Moment hierarchy for the spin-1 Heisenberg model on a bond-depleted kagome lattice, J = (0.4, −1, 0.5, 0.5)

Spins 1 sit on an infinite kagome lattice with 1/3 of its bonds removed. Its 2D cell has six sites (A, B1, B2, C1, C2, D), and C1(−1,0) is C1 shifted by (−1,0) cells. Each cell's eight bonds form four symmetry classes:
class 1, J₁ = 0.4: A–C1, A–C2 (making three-site paths)
class 2, J₂ = −1: B1–C1(−1,0), B2–C2 (making dimers)
class 3, J₃ = 0.5: B1–D, B2–D(0,−1) (making three-site paths)
class 4, J₄ = 0.5: A–B1, A–B2(1,0) (making three-site paths)
H = Σ J Sᵢ·Sⱼ counts each bond once, with ħ = 1. Bound the ground-state energy per site, e.

Bounds and proved ranges are rounded outwards (lower ends down, upper ends up), and a tiny safety margin can shift even round values. Gaps and percentages come from the printed numbers.

Let c₁, c₂, c₃, c₄ be the means of ⟨S·S⟩ over each class. Then e = (2/15)c₁ − (1/3)c₂ + (1/6)c₃ + (1/6)c₄. Squares give a first bound. Their four-spin terms cancel by S×S = iS, and an unbonded pair is given its extreme S·S.
Let S be A's spin, and L₁ the sum over C1, C2 and L₄ the sum over B1, B2(1,0). For U = −4.5 S − 0.8 L₁ − L₄ + iS×(0.8 L₁ + L₄) and V = 4.5 + S·(0.8 L₁ + L₄),
  0 ≤ U†·U + V² = 60.75 + 19.68 S·L₁ + 24S·L₄ + 1.92 L₁² + 4.8 L₁·L₄ + 3L₄².
On average S·L₁ = 2c₁, S·L₄ = 2c₄, L₁² ≤ 6, L₁·L₄ ≤ 4 and L₄² ≤ 6, so 39.36 c₁ + 48c₄ ≥ −109.47.
Let S be D's spin, and L₃ the sum over B1, B2(0,1). For U = −3S − L₃ + iS×L₃ and V = 3 + S·L₃,
  0 ≤ U†·U + V² = 27 + 15S·L₃ + 3L₃².
On average S·L₃ = 2c₃ and L₃² ≤ 6, so 30c₃ ≥ −45.
Multiplying by 0.003388 and 0.005556 and adding gives e ≥ −0.62091 + R, with the remainder R = −0.00002 c₁ − 0.33334 c₂ − 0.00002 c₃ + 0.00405 c₄ (rounded away from zero). Since c₁ ≤ 1, c₂ ≤ 1, c₃ ≤ 1 and c₄ ≥ −2, R ≥ −0.34148. So e ≥ −0.9624.

Any state bounds e from above. These repeat a unit along the given cell vectors, perhaps with commuting or disjoint gates on top, so that interval arithmetic can evaluate them on the infinite lattice.
optimized unit | repeated by | e ≤
six unentangled spins | (1,0) (0,1) | −0.8 + 10⁻⁶
six spins with 8 commuting gates exp(−iθSᶻSᶻ), one a bond, in local axes | (1,0) (0,1) | −0.8727
one 10-site, one 9-site and one 5-site cluster | (2,0) (1,−2) | −0.8605
one 10-site, one 9-site and one 5-site cluster joined by five 3-site gates | (2,0) (1,−2) | −0.8891

The matrix ⟨P†Q⟩ over any list of operators is positive semidefinite in every state. A ground state averaged over symmetries keeps its energy, so entries can be equated under translations and 2 point operations, and many vanish or coincide by spin symmetries and time reversal. Optimizing over the remaining entries, or moments, is a semidefinite program, whose dual certificate is verified in interval arithmetic. Lists are centred on A, B1, C1 and D, with 1 included, and reach is the sum of an operator's sites' distances from the centre, in bonds. For example, with A, C1, B1 as sites 0 to 2, the matrix's real part, summed over components, includes
P \ Q | S₀ | S₁ | S₂ | iS₀×S₁ | iS₀×S₂
S₀ | 2 | c₁ | c₄ | −c₁ | −c₄
S₁ | c₁ | 2 | ⟨S₁·S₂⟩ | c₁ | 0
S₂ | c₄ | ⟨S₁·S₂⟩ | 2 | 0 | c₄
iS₀×S₁ | −c₁ | c₁ | 0 | 4 − c₁ − ⟨(S₀·S₁)²⟩ | 2⟨S₁·S₂⟩ − Re⟨(S₀·S₁)(S₀·S₂)⟩
iS₀×S₂ | −c₄ | 0 | c₄ | 2⟨S₁·S₂⟩ − Re⟨(S₀·S₁)(S₀·S₂)⟩ | 4 − c₄ − ⟨(S₀·S₂)²⟩

rung | operators added (how many at each centre) | moments | e ≥ | relative gap to −0.8891 | uncertified c₁, c₂, c₃, c₄ | seconds
1 | Sᵢ to reach 1 (5+4+3+3) | 13 | −1.6001 | 80% | −2.000, 2.000, −2.000, −2.000 | <0.1
2 | Sᵢ to reach 4 (27+28+25+27) | 166 | −1.6001 | 80% | −2.000, 2.000, −2.000, −2.000 | <0.1
3 | Sᵢ·Sⱼ on bonds to reach 5 (18+17+16+14) | 288 | −1.6001 | 80% | −2.000, 2.000, −2.000, −2.000 | <0.1
4 | Sᵢ×Sⱼ on bonds to reach 5 (18+17+16+14) | 506 | −0.9343 | 5.1% | −1.276, 0.970, −1.401, −1.244 | 0.2
5 | rank-2 SᵢSⱼ on bonds to reach 5 (18+17+16+14) | 506 | −0.9343 | 5.1% | −1.276, 0.970, −1.401, −1.244 | 0.2
6 | products of spins two steps apart to reach 2 (36+24+18+15) | 1051 | −0.9059 | 1.9% | −1.212, 0.951, −1.369, −1.195 | 0.9
7 | three-spin products to reach 2 (24+12+4+4) | 1367 | −0.9018 | 1.4% | −1.204, 0.953, −1.353, −1.189 | 1
8 | Sᵢ to reach 5 (43+41+38+39); Sᵢ·Sⱼ on bonds to reach 7 (28+29+26+28); Sᵢ×Sⱼ on bonds to reach 7 (28+29+26+28); rank-2 SᵢSⱼ on bonds to reach 7 (28+29+26+28); products of spins two steps apart to reach 4 (72+63+60+45); three-spin products to reach 5 (56+44+40+28) | 4423 | −0.8984 | 1.0% | −1.197, 0.953, −1.342, −1.184 | 31
Rank 2 is the symmetric traceless part of the tensor product, and pairs two steps apart get all three products. Three-spin products live on connected triples, as Sᵢ(Sⱼ·Sₖ) and Sᵢ·(Sⱼ×Sₖ). The levels of a four-arm star require 2c₁ + 2c₄ ≥ −5, but rungs 1, 2, 3, 4 and 5 have −8.000, −8.000, −8.000, −5.040 and −5.040. Rung 6 has −4.814.

Starting from rung 7's −0.9018, each group of operators is either dropped or extended by one shell, and the extensions' gains were used to choose rung 8:
operators | e ≥ if dropped | next reach (how many) | moments | e ≥ if extended
Sᵢ | −0.9337 | 5 (43+41+38+39) | 1774 | −0.9014
Sᵢ·Sⱼ on bonds | −0.9078 | 7 (28+29+26+28) | 1584 | −0.9018
Sᵢ×Sⱼ on bonds | −0.9574 | 7 (28+29+26+28) | 1801 | −0.9011
rank-2 SᵢSⱼ on bonds | −0.9018 | 7 (28+29+26+28) | 2018 | −0.9018
products of spins two steps apart | −0.9094 | 4 (72+63+60+45) | 2195 | −0.9008
three-spin products | −0.9059 | 3 (48+32+24+20) | 1864 | −0.9002
Dropping Sᵢ×Sⱼ on bonds costs most, 0.0556 or 438% of that rung's gap. Of the extensions that were run, that of three-spin products gains most, 0.0016 or 13% of that rung's gap.

Rung 8 raises the −0.9624 worked out above to −0.8984, with a separate certificate that isn't printed. So −0.8984 ≤ e ≤ −0.8891, which is 0.0891 to 0.0984 below the unentangled state's −0.8. Quantum Monte Carlo on 960 sites at temperature 1/20 gives an uncertified −0.8931 ± 0.0002, 57% of the way from the lower bound to the upper. Minimizing and maximizing a mean under rung 7 and e ≤ −0.8891 bounds it too.
symmetry-averaged mean | rung 8, uncertified | best trial state | proved range
c₁ | −1.197 | −1.194 | −1.360 to −0.972
c₂ | 0.953 | 0.944 | 0.869 to 0.995
c₃ | −1.342 | −1.327 | not run
c₄ | −1.184 | −1.165 | −1.340 to −0.978
S·S on A–B2 (2 steps) | −0.899 | not run | −1.121 to −0.578
S·S on A–C1(−1,0) (2 steps) | −0.976 | not run | −1.191 to −0.690
S·S on A–A(1,0) (3 steps) | 0.839 | not run | ≥ 0.346
S·S on A–D(1,0) (3 steps) | 0.816 | not run | not run
S·S on A–B1(−1,0) (4 steps) | −0.817 | not run | not run

At other values of J₃, rung 7 and a state with commuting gates, its repeating unit and angles chosen afresh for each row, give these bounds, beside the rung's uncertified means:
J₃ | e ≥ | e ≤ | relative gap | c₁ | c₂ | c₃ | c₄ | S·S on A–B2
−0.1 | −0.7224 | −0.7114 | 1.5% | −1.19 | 0.97 | 0.96 | −1.25 | −0.93
0.1 | −0.7289 | −0.7133 | 2.2% | −1.19 | 0.97 | −1.21 | −1.24 | −0.92
0.3 | −0.8131 | −0.7901 | 2.9% | −1.19 | 0.96 | −1.30 | −1.21 | −0.90
0.7 | −0.9931 | −0.9583 | 3.6% | −1.21 | 0.94 | −1.38 | −1.17 | −0.88
0.9 | −1.0862 | −1.0457 | 3.9% | −1.22 | 0.93 | −1.41 | −1.15 | −0.87
1.3 | −1.2757 | −1.2234 | 4.3% | −1.23 | 0.91 | −1.43 | −1.13 | −0.85